Hydrogen in a spherical cavity: hypervirial bounds

In atomic units, H = −½∇² − 1/r acts in the 3D continuum region r < 5, with ψ = 0 at r = 5. Use moments of the density to locate E, the lowest level with ℓ = 3, and its force on the wall at r = R = 5, meaning −∂E/∂R at fixed potential. Levels are counted within that sector.

Bounds, including intermediate ones, are rounded outwards (lower ones down, upper ones up), and the e at which the search starts is rounded down. Gaps come from the printed numbers.

With r = 5x and e = 50E, u = r × (radial function) obeys −u″ + Qu = eu, where Q = 12/x² − 10/x. Let ∫u² dx = 1 and w = u′(1)². For g(0) = 0, the commutator with g∂ + ∂g gives ⟨Dg⟩ = g(1)w, where Dg = ½g‴ + 2(e − Q)g′ − Q′g. So
  g = x: w = 2e + 10⟨1/x⟩
  g = x²: w = 4e⟨x⟩ − 24⟨1/x⟩ + 30
  g = x³: w = 6e⟨x²⟩ − 45 + 50⟨x⟩
  g = x⁴: w = 8e⟨x³⟩ − 60⟨x⟩ + 70⟨x²⟩
  g = x⁵: w = 10e⟨x⁴⟩ − 66⟨x²⟩ + 90⟨x³⟩
  g = x⁶: w = 12e⟨x⁵⟩ − 60⟨x³⟩ + 110⟨x⁴⟩
  g = x⁷: w = 14e⟨x⁶⟩ − 39⟨x⁴⟩ + 130⟨x⁵⟩
  g = x⁸: w = 16e⟨x⁷⟩ + 150⟨x⁶⟩
If Dg > 0 inside and g(1) ≤ 0, the two sides have opposite signs, so no level has that e. Dg is linear in e, so checking two energies excludes all between. The windows below are placed knowing the levels, from local-energy bounds.

Removing the wall at r = 5 lowers every level, to the Coulomb level n = 3 + 1 = 4, so E ≥ −1²/(2·4²) = −0.03125. The search therefore starts at e = −2.

g = 2x − 5x² + 3x³ has g(1) = 0 and
  x·Dg = e(4x − 20x² + 18x³) + 140 − 285x + 150x².
At e = −2 that is 140 − 293x + 190x² − 36x³, whose coefficients of x^j(1 − x)^(3 − j) are 140, 127, 24, 1.
At e = 15 that is 140 − 225x − 150x² + 270x³, which stays above 0.76 on 0 < x < 1, coming closest near x = 0.74.
This excludes −2 ≤ e ≤ 15.

g = 29x − 224x² + 727x³ − 1134x⁴ + 830x⁵ − 228x⁶ has g(1) = 0 and
  x·Dg = e(58x − 896x² + 4362x³ − 9072x⁴ + 8300x⁵ − 2736x⁶) + 5666 − 39435x + 104390x² − 134160x³ + 88380x⁴ − 25080x⁵.
At e = 15 that is 5666 − 38565x + 90950x² − 68730x³ − 47700x⁴ + 99420x⁵ − 41040x⁶, which stays above 0.9 on 0 < x < 1, coming closest near x = 1.
At e = 27 that is 5666 − 37869x + 80198x² − 16386x³ − 156564x⁴ + 199020x⁵ − 73872x⁶, which stays above 1.2 on 0 < x < 1, coming closest near x = 0.71.
This excludes 15 ≤ e ≤ 27.

g = 2x − 28x² + 166x³ − 527x⁴ + 949x⁵ − 965x⁶ + 515x⁷ − 112x⁸ has g(1) = 0 and
  x·Dg = e(4x − 112x² + 996x³ − 4216x⁴ + 9490x⁵ − 11580x⁶ + 7210x⁷ − 1792x⁸) + 692 − 8310x + 39920x² − 99524x³ + 143310x⁴ − 126235x⁵ + 66950x⁶ − 16800x⁷.
At e = 48 that is 692 − 8118x + 34544x² − 51716x³ − 59058x⁴ + 329285x⁵ − 488890x⁶ + 329280x⁷ − 86016x⁸, which stays above 0.67 on 0 < x < 1, coming closest near x = 0.55.
At e = 59 that is 692 − 8074x + 33312x² − 40760x³ − 105434x⁴ + 433675x⁵ − 616270x⁶ + 408590x⁷ − 105728x⁸, which stays above 0.33 on 0 < x < 1, coming closest near x = 0.30.
This excludes 48 ≤ e ≤ 59.

Local-energy bounds show that the lowest level is the only one between e = 27 and 48, with the next Δ ≈ 56.3 higher. For each degree of g, linear programs extend chains of excluded windows inwards from those two values until the steps become small, each aimed part of the way to the known level and checked exactly. On what is left, any g with g(1) = 1 puts w between the extremes of Dg.
degree | new windows | e ≥ | e ≤ | gap/Δ | w ≥ | w ≤ | seconds
4 | 0 | 27 | 48 | 0.37 | 68 | 113 | 0.06
6 | 2 | 28 | 48 | 0.36 | 71 | 113 | 0.1
8 | 10 | 31.4 | 35.2 | 0.067 | 78.3 | 86.1 | 0.3
10 | 13 | 33.31 | 33.86 | 0.0098 | 82.1 | 83.4 | 0.5
12 | 15 | 33.439 | 33.487 | 8.5e-4 | 82.449 | 82.547 | 0.7
14 | 16 | 33.4717 | 33.4746 | 5.2e-5 | 82.5159 | 82.5219 | 0.9
The best of these give 0.669434 ≤ E ≤ 0.669492, and the force w/(2R³) = w/250 lies between 0.330063 and 0.330088.

The eigenfunction has e ≈ 33.47, ⟨1/x⟩ ≈ 1.557, ⟨x⟩ ≈ 0.6714 and ⟨x²⟩ ≈ 0.4678 (uncertified), so the first relation reads w ≈ 66.94 + 15.57 ≈ 82.5.